Borromean windows of AAABC and its parts, in exponential wells

Particles move in the three-dimensional continuum at zero total momentum, with H = Σkᵢpᵢ² + gΣxᵢⱼ v(rᵢⱼ), p = −i∇ and v(r) = −exp(−r). Here k = ħ²/2m is 1/5 for A, 1 for B and 1 for C, and x is 0.33 for AA, 1 for AB, 1 for AC and 0 for BC. Like particles are bosons. For AAA, AAB, AAC, ABC, AAAB, AAAC, AABC and AAABC, numbered as written, bound the critical g above which H has negative spectrum. Which can be bound while none of their parts is?

Bounds are rounded outwards (lower ones down, upper ones up), which can only narrow a proved window. The table's ratios come from the printed bounds, and are also rounded outwards.

Counting nodes at zero energy shows that p² + gv first binds at g₀ ∈ [1.4457, 1.4458]. So a pair binds at g₀(kᵢ + kⱼ)/x, which is in [1.752, 1.753] for AA, [1.734, 1.735] for AB and [1.734, 1.735] for AC.
If the kinetic energy T is at least Σaᵢⱼpᵢⱼ², with each pᵢⱼ conjugate to rᵢⱼ, then H ≥ 0 for g ≤ g₀ min(a/x). The naive shares (kᵢ + kⱼ)/(number of bodies − 1) drop each pair's overall motion, and Hall and Post's (kᵢ + kⱼ)(mᵢ + mⱼ)/Σm do not. Better still, take a simplex with squared edges Dᵢⱼ, put (Dⱼₗ − Dᵢₗ)/2Dᵢⱼ of each spectator's pₗ into pᵢⱼ, match T whenever pᵢ = −pⱼ and the rest vanish, and tune D until a is nearly proportional to x. Shares and their equations are exact rationals, used unrounded, and decimals of a/x are rounded down. In the other direction, a trial state has negative energy above g = ⟨T⟩/⟨−Σxv⟩.

AAA. For AA, the naive a/x = 20/33 gives 0.876, and Hall and Post's 0.8080 gives 1.168. A Gaussian with ⟨r²⟩ ≈ 15.1 has ⟨T⟩ ≤ 0.1195 and ⟨Σxv⟩ ≤ −0.06765, so its energy is negative from g = 1.767.

AAB. For AA and AB, the naive a/x = (20/33, 3/5) gives 0.867, and Hall and Post's (1.101, 0.6545) gives 0.946. Edges D₁₂ = 8 and D₁₃ = 13 give p₁₂ = (p₁ − p₂)/2 and p₁₃ = (p₁ − p₃)/2 + (5/26)p₂. Matching needs
a₁₂ + (32/169) a₁₃ = 2/5
(1/4) a₁₂ + (250/169) a₁₃ = 6/5
so T = (14/55) p₁₂² + (169/220) (p₁₃² + p₂₃²). Now a/x ≥ (0.7713, 0.7681), and nothing binds up to 1.110. A Gaussian with ⟨r²⟩ ≈ (10.8, 16.4) has ⟨T⟩ ≤ 0.2641 and ⟨Σxv⟩ ≤ −0.1565, so its energy is negative from g = 1.688.

AAC. For AA and AC, the naive a/x = (20/33, 3/5) gives 0.867, and Hall and Post's (1.101, 0.6545) gives 0.946. Edges D₁₂ = 8 and D₁₃ = 13 give p₁₂ = (p₁ − p₂)/2 and p₁₃ = (p₁ − p₃)/2 + (5/26)p₂. Matching needs
a₁₂ + (32/169) a₁₃ = 2/5
(1/4) a₁₂ + (250/169) a₁₃ = 6/5
so T = (14/55) p₁₂² + (169/220) (p₁₃² + p₂₃²). Now a/x ≥ (0.7713, 0.7681), and nothing binds up to 1.110. A Gaussian with ⟨r²⟩ ≈ (10.8, 16.4) has ⟨T⟩ ≤ 0.2641 and ⟨Σxv⟩ ≤ −0.1565, so its energy is negative from g = 1.688.

ABC. For AB and AC, the naive a/x = (3/5, 3/5) gives 0.867, and Hall and Post's (36/35, 36/35) gives 1.487. Edges D₁₂ = 35, D₁₃ = 35 and D₂₃ = 64 give p₁₂ = (p₁ − p₂)/2 + (29/70)p₃, p₁₃ = (p₁ − p₃)/2 + (29/70)p₂ and p₂₃ = (p₂ − p₃)/2. Matching needs
a₁₂ + (9/1225) a₁₃ + (1/4) a₂₃ = 6/5
(9/1225) a₁₂ + a₁₃ + (1/4) a₂₃ = 6/5
(1024/1225) a₁₂ + (1024/1225) a₁₃ + a₂₃ = 2
so T = (1715/1444) p₁₂² + (1715/1444) p₁₃² + (26/1805) p₂₃². Now a/x ≥ (1.187, 1.187), and nothing binds up to 1.716. A Gaussian with ⟨r²⟩ ≈ (15.1, 15.1, 27.6) has ⟨T⟩ ≤ 0.3560 and ⟨Σxv⟩ ≤ −0.1366, so its energy is negative from g = 2.607.

AAAB. For AA and AB, the naive a/x = (0.4040, 2/5) gives 0.578, and Hall and Post's (25/33, 9/20) gives 0.650. Edges D₁₂ = 7 and D₁₄ = 11 give p₁₂ = (p₁ − p₂)/2 and p₁₄ = (p₁ − p₄)/2 + (2/11)(p₂ + p₃). Matching needs
(3/2) a₁₂ + (49/242) a₁₄ = 2/5
(1/2) a₁₂ + (467/242) a₁₄ = 6/5
so T = (32/169) (p₁₂² + p₁₃² + p₂₃²) + (484/845) (p₁₄² + p₂₄² + p₃₄²). Now a/x ≥ (0.5737, 0.5727), and nothing binds up to 0.827. A Gaussian with ⟨r²⟩ ≈ (11.6, 17.1) has ⟨T⟩ ≤ 0.3359 and ⟨Σxv⟩ ≤ −0.2668, so its energy is negative from g = 1.259.

AAAC. For AA and AC, the naive a/x = (0.4040, 2/5) gives 0.578, and Hall and Post's (25/33, 9/20) gives 0.650. Edges D₁₂ = 7 and D₁₄ = 11 give p₁₂ = (p₁ − p₂)/2 and p₁₄ = (p₁ − p₄)/2 + (2/11)(p₂ + p₃). Matching needs
(3/2) a₁₂ + (49/242) a₁₄ = 2/5
(1/2) a₁₂ + (467/242) a₁₄ = 6/5
so T = (32/169) (p₁₂² + p₁₃² + p₂₃²) + (484/845) (p₁₄² + p₂₄² + p₃₄²). Now a/x ≥ (0.5737, 0.5727), and nothing binds up to 0.827. A Gaussian with ⟨r²⟩ ≈ (11.6, 17.1) has ⟨T⟩ ≤ 0.3359 and ⟨Σxv⟩ ≤ −0.2668, so its energy is negative from g = 1.259.

AABC. For AA, AB and AC, the naive a/x = (0.4040, 2/5, 2/5) gives 0.578, and Hall and Post's (1.010, 3/5, 3/5) gives 0.867. Edges D₁₂ = 27, D₁₃ = 56, D₁₄ = 56 and D₃₄ = 94 give p₁₂ = (p₁ − p₂)/2, p₁₃ = (p₁ − p₃)/2 + (29/112)p₂ + (19/56)p₄, p₁₄ = (p₁ − p₄)/2 + (29/112)p₂ + (19/56)p₃ and p₃₄ = (p₃ − p₄)/2. Matching needs
a₁₂ + 0.1162 a₁₃ + 0.1162 a₁₄ ≈ 0.4
(1/4) a₁₂ + 1.5760 a₁₃ + 0.0323 a₁₄ + (1/4) a₃₄ ≈ 1.2
(1/4) a₁₂ + 0.0323 a₁₃ + 1.5760 a₁₄ + (1/4) a₃₄ ≈ 1.2
1.4088 a₁₃ + 1.4088 a₁₄ + a₃₄ ≈ 2
so T ≈ 0.2351 p₁₂² + 0.7094 (p₁₃² + p₂₃²) + 0.7094 (p₁₄² + p₂₄²) + 0.001093 p₃₄². Now a/x ≥ (0.7123, 0.7094, 0.7094), and nothing binds up to 1.025. A Gaussian with ⟨r²⟩ ≈ (8.68, 16.4, 16.4, 27.2) has ⟨T⟩ ≤ 0.4508 and ⟨Σxv⟩ ≤ −0.2885, so its energy is negative from g = 1.563.

AAABC. For AA, AB and AC, the naive a/x = (10/33, 3/10, 3/10) gives 0.433, and Hall and Post's (0.7130, 0.4235, 0.4235) gives 0.612. Edges D₁₂ = 47, D₁₄ = 90, D₁₅ = 90 and D₄₅ = 144 give p₁₂ = (p₁ − p₂)/2, p₁₄ = (p₁ − p₄)/2 + (43/180)(p₂ + p₃) + (3/10)p₅, p₁₅ = (p₁ − p₅)/2 + (43/180)(p₂ + p₃) + (3/10)p₄ and p₄₅ = (p₄ − p₅)/2. Matching needs
(3/2) a₁₂ + 0.1364 a₁₄ + 0.1364 a₁₅ ≈ 0.4
(1/2) a₁₂ + 2.0919 a₁₄ + 0.0475 a₁₅ + (1/4) a₄₅ ≈ 1.2
(1/2) a₁₂ + 0.0475 a₁₄ + 2.0919 a₁₅ + (1/4) a₄₅ ≈ 1.2
(48/25) a₁₄ + (48/25) a₁₅ + a₄₅ = 2
so T ≈ 0.1720 (p₁₂² + p₁₃² + p₂₃²) + 0.5206 (p₁₄² + p₂₄² + p₃₄²) + 0.5206 (p₁₅² + p₂₅² + p₃₅²) + 0.0008771 p₄₅². Now a/x ≥ (0.5212, 0.5206, 0.5206), and nothing binds up to 0.752. A Gaussian with ⟨r²⟩ ≈ (9.72, 17.1, 17.1, 26.9) has ⟨T⟩ ≤ 0.5305 and ⟨Σxv⟩ ≤ −0.4623, so its energy is negative from g = 1.148.

Sums of correlated Gaussians (their number and time in brackets) give upper bounds. A cluster also has negative spectrum once any part of it does, which gives the better upper bound 1.735 for ABC (from AB). The last column is the critical g relative to the g at which one of the cluster's pairs first binds, so it is at most 1.
cluster | critical g ≥ | ≤, small basis | ≤, large basis | ratio
AAA | 1.168 | 1.404 (8, 0.2 s) | 1.402 (32, 4.0 s) | [0.666, 0.801]
AAB | 1.110 | 1.346 (8, 0.2 s) | 1.337 (32, 1.6 s) | [0.639, 0.772]
AAC | 1.110 | 1.346 (8, 0.2 s) | 1.337 (32, 1.7 s) | [0.639, 0.772]
ABC | 1.716 | 1.788 (8, 0.2 s) | 1.738 (32, 1.1 s) | [0.989, 1.000]
AAAB | 0.827 | 1.069 (6, 0.5 s) | 1.060 (28, 7.1 s) | [0.476, 0.612]
AAAC | 0.827 | 1.069 (6, 0.5 s) | 1.060 (28, 6.7 s) | [0.476, 0.612]
AABC | 1.025 | 1.274 (10, 0.4 s) | 1.255 (48, 8.0 s) | [0.590, 0.724]
AAABC | 0.752 | 0.990 (6, 0.7 s) | 0.974 (28, 14 s) | [0.433, 0.562]
AAA is bound with no bound part for 1.402 < g ≤ 1.752. AAB is bound with no bound part for 1.337 < g ≤ 1.734. AAC is bound with no bound part for 1.337 < g ≤ 1.734. For ABC no window below the pair's 1.734 is proved. AAAB is bound with no bound part for 1.060 < g ≤ 1.110. AAAC is bound with no bound part for 1.060 < g ≤ 1.110. AABC has negative spectrum before any pair does, but AAB is only excluded up to 1.110, so which of them binds first is undecided. AAABC has negative spectrum before any pair does, but AAAB is only excluded up to 0.827, so which of them binds first is undecided.